Ground-state bootstrap of an anharmonic well in a magnetic field

A spinless particle of unit mass and charge moves in ℝ³, with ħ = 1, in a uniform field B = 3 along z. H = ½(p − A)² + V, with A = ½B(−y, x, 0) and
  V = 0.5(x² − 2)² + (y − x²/4)² + 0.5z² + 0.5x²z².
Bound the ground energy E₀ on both sides.

Bounds, including those on trial energies, are rounded outwards (lower ones down, upper ones up). Widths, growth factors and percentages come from the printed numbers, and keep two significant digits.

Expanded,
  H = 0.5p_x² + 0.5p_y² + 0.5p_z² − 1.5xp_y + 1.5yp_x + 0.5625x⁴ + 0.5x²z² − 0.5x²y − 0.875x² + 2.125y² + 0.5z² + 2.
Means are averaged over the symmetries z → −z; x → −x with complex conjugation. The equations of motion are
  i[H, x] = p_x + 1.5y
  i[H, y] = p_y − 1.5x
  i[H, z] = p_z
  i[H, p_x] = 1.5p_y − 2.25x³ − xz² + xy + 1.75x
  i[H, p_y] = −1.5p_x + 0.5x² − 4.25y
  i[H, p_z] = −x²z − z
and stationarity gives
  O = x: ⟨p_x⟩ + 1.5⟨y⟩ = 0
  O = p_y: −1.5⟨p_x⟩ + 0.5⟨x²⟩ − 4.25⟨y⟩ = 0
  O = xy: ⟨xp_y⟩ + ⟨yp_x⟩ − 1.5⟨x²⟩ + 1.5⟨y²⟩ = 0
  O = xp_x: ⟨p_x²⟩ + 1.5⟨xp_y⟩ + 1.5⟨yp_x⟩ − 2.25⟨x⁴⟩ − ⟨x²z²⟩ + ⟨x²y⟩ + 1.75⟨x²⟩ = 0
  O = yp_y: ⟨p_y²⟩ − 1.5⟨xp_y⟩ − 1.5⟨yp_x⟩ + 0.5⟨x²y⟩ − 4.25⟨y²⟩ = 0
No operator lowers the ground energy, so ⟨O†[H, O]⟩ ≥ 0:
  O = x − iy: −⟨xp_y⟩ + ⟨yp_x⟩ + 1.5⟨x²⟩ + 1.5⟨y²⟩ + 1 ≥ 0
  O = p_x + ip_y: −1.5⟨p_x²⟩ − 1.5⟨p_y²⟩ + 2.25⟨x³p_y⟩ + ⟨xz²p_y⟩ + 0.5⟨x²p_x⟩ − ⟨xyp_y⟩ − 1.75⟨xp_y⟩ − 4.25⟨yp_x⟩ + 3.375⟨x²⟩ + 0.5⟨z²⟩ − 0.5⟨y⟩ + 1.25 ≥ 0
  O = p_x − ip_y: 1.5⟨p_x²⟩ + 1.5⟨p_y²⟩ − 2.25⟨x³p_y⟩ − ⟨xz²p_y⟩ − 0.5⟨x²p_x⟩ + ⟨xyp_y⟩ + 1.75⟨xp_y⟩ + 4.25⟨yp_x⟩ + 3.375⟨x²⟩ + 0.5⟨z²⟩ − 0.5⟨y⟩ + 1.25 ≥ 0
  O = p_x − ix: −⟨p_x²⟩ + 1.5⟨xp_y⟩ − 1.5⟨yp_x⟩ − 2.25⟨x⁴⟩ − ⟨x²z²⟩ + ⟨x²y⟩ + 5.125⟨x²⟩ + 0.5⟨z²⟩ − 0.5⟨y⟩ − 0.375 ≥ 0
  O = p_z − iz: −⟨p_z²⟩ − ⟨x²z²⟩ + 0.5⟨x²⟩ − ⟨z²⟩ + 1 ≥ 0
Products of x and p are Weyl-ordered.

The lowest Landau level and V ≥ 0 give E₀ ≥ 1.5. With mixed moments, H equals 2.1 + 0.5x²z² + Σ v†Gv, where the positive pivots of G's Gaussian elimination show that it is a sum of squares:
  v = (ip_y, p_x, y, x², ix, 1), G = [0.5, 0.4439, 0.9852, −0.0799, −0.75, 0; 0.4439, 0.5, 0.75, 0, −0.6922, 0; 0.9852, 0.75, 2.125, −0.25, −1.447, 0; −0.0799, 0, −0.25, 0.5625, 0.1021, −1.005; −0.75, −0.6922, −1.447, 0.1021, 1.135, 0; 0, 0, 0, −1.005, 0, 2.0714], pivots ≈ 0.50, 0.11, 0.037, 0.50, 0.0034, 0.051
    v†Gv = 0.5p_x² + 0.5p_y² − 1.5xp_y + 1.5yp_x + 0.5625x⁴ − 0.5x²y − 0.875x² + 2.125y² + 0.394
  v = (ip_z, z), G = [0.5, 0.494; 0.494, 0.5], pivots ≈ 0.50, 0.012
    v†Gv = 0.5p_z² + 0.5z² − 0.494
So E₀ ≥ 2.1.

By themselves, squares O†O with O above weight 2 add nothing, since their leading terms can't cancel. They count in the rows that impose both ⟨O†O⟩ ≥ 0 and ⟨O†[H, O]⟩ ≥ 0. The weights are 1 for x and z and 2 for y and each momentum. The table has the least and greatest ⟨H⟩ that the constraints allow, for all O up to a weight, from exactly checked semidefinite duals. The width between them is relative to E₀ − min V ≈ 3.33.

constraints | free moments | lower | upper | width | seconds
squares only | 18 | 2.17 | none | — | 0.07
both, weight 2 | 10 | 2.17 | 3.83 | 0.50 | 0.1
both, weight 3 | 30 | 3.21 | 3.73 | 0.16 | 0.3
both, weight 4 | 65 | 3.3260 | 3.406 | 0.024 | 2
both, weight 5 | 139 | 3.33048 | 3.343 | 0.0038 | 17
both, weight 6 | 239 | 3.3313597 | 3.3334 | 6.1×10⁻⁴ | 220

A trial state with 24 oscillator states a mode gives E₀ ≤ 3.3313665. With constraints left out at weight 4, each bound's distance from the opposite end of the best interval, [3.3313597, 3.3313665], grows by the factor in brackets:

restriction | lower | upper
momenta appear in no product | 3.00 (×62) | 3.78 (×6.0)
no product of two momenta | 3.298 (×6.2) | 3.50 (×2.3)
no O above weight 2 mixes variables | 3.09 (×45) | 3.70 (×4.9)
⟨O†[H, O]⟩ ≥ 0 only to weight 3, stationarity kept | 3.21 (×23) | 3.73 (×5.3)
⟨O†O⟩ only to weight 3 | 3.280 (×9.6) | 3.50 (×2.3)

With ⟨H⟩ at most the trial state's energy, the constraints bound other means, beside uncertified values.

mean of | certified at weight 4 | an optimum with squares only
L = xp_y − yp_x | [1.86, 2.11] | 2.74
x² + y² | [1.71, 1.85] | 2.42
y | [0.338, 0.361] | 0.50
x² − y² | [0.991, 1.040] | 1.59
(x² + y²)² | [4.42, 4.83] | not fixed

The trial states (x + iy)ᵐ exp(−(x² + y²)/4v − z²/1.56) have energies
  m = 0: 0.25/v + 19621/7800 + 1.445v + 1.6875v² ≤ 3.932 at v = 0.32
  m = 1: 0.5/v + 7921/7800 + 2.89v + 5.0625v² ≤ 4.004 at v = 0.29
At B = 0, weight 4 and a trial state put the ground energy in [2.63405, 2.63497], so the diamagnetic shift is in [0.696389, 0.697317]. Keeping the zero-field state adds B²⟨x² + y²⟩/8 ≈ 1.82, which is 160% above the shift's upper bound. In other fields, at weight 4:

B | E₀ | ⟨xp_y − yp_x⟩
1.5 | [2.861, 2.909] | [0.62, 0.88]
4.5 | [3.87, 4.04] | [2.4, 3.6]
6 | [4.47, 4.71] | [3.4, 5.1]